²⁸Al in the p1/2–s1/2–d5/2 shell model with a surface delta force, spin 0

²⁸Al is modelled as seven protons and nine neutrons outside an inert ¹²C core, in the finite basis of the orbits 0p1/2, 1s1/2 and 0d5/2 at ε = 0, 3.1 and 3.9 MeV. They interact only through the surface delta force −4πA δ(Ω₁₂), with all radial integrals set to 1 and A = 0.8 MeV. Bound E, the lowest of the 15 levels with spin I = 0 and either parity.

After allowing for any numerical error, bounds are rounded outwards (lower ones down, upper ones up). Gaps come from the printed numbers, and each set of other percentages is rounded to sum to 100%.

Diagonal elements of the interaction V, in MeV:
p1/2–p1/2, J = 0, 1: −0.80, −0.80
p1/2–s1/2, J = 0, 1: −1.60, −1.07 (T = 0) and 0, −0.53 (T = 1)
p1/2–d5/2, J = 2, 3: −1.60, −0.91 (T = 0) and 0, −0.69 (T = 1)
s1/2–s1/2, J = 0, 1: −0.80, −0.80
s1/2–d5/2, J = 2, 3: −0.64, −1.60 (T = 0) and −0.96, 0 (T = 1)
d5/2–d5/2, J = 0…5: −2.40, −1.30, −0.55, −0.73, −0.23, −1.14
Between J = 0 pairs in p1/2, s1/2, d5/2, V ≈ [−0.80, −0.80, −1.39; −0.80, −0.80, −1.39; −1.39, −1.39, −2.40].

Average over all determinants of protons (p1/2)² (s1/2)² (d5/2)³, neutrons (p1/2)² (s1/2)² (d5/2)⁵. Pair counts times means of the unrounded V, isospin 0 then 1, are 3·(−0.800) + 3·(−0.800) for p1/2–p1/2, 4·(−1.200) + 12·(−0.400) for p1/2–s1/2, 8·(−1.200) + 24·(−0.400) for p1/2–d5/2, 3·(−0.800) + 3·(−0.800) for s1/2–s1/2, 8·(−1.200) + 24·(−0.400) for s1/2–d5/2 and 8.75·(−1.029) + 19.25·(−0.480) for d5/2–d5/2. With Σε = 43.6, this centroid, taken without regard to spin, is −32.24.

H is the sum over 120 pairs of V + (ε₁ + ε₂)/15, whose lowest eigenvalues, with their (J, T), are at least −3.617 (0⁺, 1), −1.970 (1⁺, 0), −1.831 (3⁺, 0), −1.394 (0⁻, 0), −1.341 (2⁻, 0), −1.023 (2⁺, 1), −0.861 (1⁻, 0), −0.655 (3⁻, 0) and −0.623 (5⁺, 0). So E ≥ 120·(−3.617) ≥ −434.04. By Yang's bound one pair state holds at most 16·6/(2·20) = 12/5 pairs, so filling the multiplets gives E ≥ (36/5)·(−3.617) + (36/5)·(−1.970) + (84/5)·(−1.831) + (12/5)·(−1.394) + 12·(−1.341) + 36·(−1.023) + (36/5)·(−0.861) + (84/5)·(−0.655) + (72/5)·(−0.623) ≥ −153.43.

Minimizing ⟨H⟩ over two-body density matrices that obey necessary conditions gives a lower bound. Coupled to good angular momentum, the matrix has 30 entries, with ⟨I²⟩ = 0 and ⟨T²⟩ ≥ 2. D, Q and G require ⟨O†O⟩ ≥ 0 for O = aa, a†a† and a†a, and T1 and T2 require ⟨O†O + OO†⟩ ≥ 0 for a†a†a† and a†a†a, in blocks labelled by the rank, parity and isospin of O. Where a row's optimum clearly violates a block not yet imposed, one is named. The last row gives up isospin averaging, to fix exactly Z = 7 valence protons.
conditions | blocks, largest size | E ≥ | gap | violated eigenvalue | time
D | 16, 3 | −302.94 | 11322% | G(1⁺, 0): −16 | 20 ms
DQ | 32, 3 | −45.24 | 449% | G(1⁺, 0): −0.38 | 30 ms
DG | 36, 3 | −44.11 | 401% | Q(3⁺, 0): −0.19 | 30 ms
DQG | 52, 3 | −39.90 | 223% | T2(3/2⁺, 1/2): −0.087 | 60 ms
+T1 | 75, 8 | −39.90 | 223% | T2(3/2⁺, 1/2): −0.087 | 90 ms
+T2 | 102, 24 | −39.04 | 187% | – | 0.3 s
+sharp Z | 110, 48 | −36.94 | 98% | – | 1 s
From above, diagonalization in the better parity sector (96 states, 0.1 s) gives −34.61. So −36.94 ≤ E ≤ −34.61 MeV, with the lower bound from the +sharp Z row, whose own certificate isn't printed. Gaps to that upper bound are shares of 2.37 MeV, the trial state's gain below the centroid.

In the trial state, the DQG certificate's squares make up its gap of 5.29 MeV (T² 86%, Q 12%, G 2%). Of its 20 G blocks, these matter most. Listed, from unrounded values, are the lowest eigenvalue at the DQ optimum, the MeV lost if the block is dropped, its squares' value in the trial state, and the main transitions in its leading square (where that is well determined).
block | eigenvalue | loss | value | transitions
(3⁺, 0) | −0.28 | 0.60 | 0.12 | 38% d5/2→s1/2, 34% s1/2→d5/2, 28% d5/2→d5/2
(1⁺, 0) | −0.37 | 0.33 | <0.001 | –
(3⁻, 0) | −0.16 | 0.071 | 0.004 | 92% d5/2→p1/2, 8% p1/2→d5/2
(2⁻, 0) | −0.16 | 0.060 | <0.001 | 94% d5/2→p1/2, 6% p1/2→d5/2
(1⁻, 0) | −0.23 | 0.043 | 0.004 | 92% s1/2→p1/2, 8% p1/2→s1/2
(0⁻, 0) | −0.23 | 0.0068 | <0.001 | 94% s1/2→p1/2, 6% p1/2→s1/2

The orbits' occupations (uncertified), and the number of pairs in the fullest J = 0 isotriplet:
optimum | p1/2 | s1/2 | d5/2 | pairs
DQ | 3.71 | 3.25 | 9.04 | 5.97
DQG | 3.92 | 3.07 | 9.01 | 3.41
+T1 | 3.92 | 3.07 | 9.01 | 3.41
+T2 | 3.91 | 3.17 | 8.92 | 3.39
diagonalization | 3.91 | 3.43 | 8.66 | 3.21

The lowest level of each of these spins, with the same H, has these two lower bounds and upper bound:
I | DQG | +T2, proton number fixed exactly | E ≤
0 | −39.90 | −36.94 | −34.61
1 | −39.83 | −37.22 | −35.33
2 | −39.51 | −37.27 | −35.97
3 | −38.93 | −36.91 | −35.43
4 | −38.12 | −36.24 | −35.32
5 | −37.03 | −35.26 | −34.52
6 | −35.63 | −33.87 | −32.51
These figures can't order I = 0, 1, 3 or 4 against I = 2. Above the I = 2 level, I = 5 lies at 0.71 to 2.75 and I = 6 lies at 2.10 to 4.76 MeV.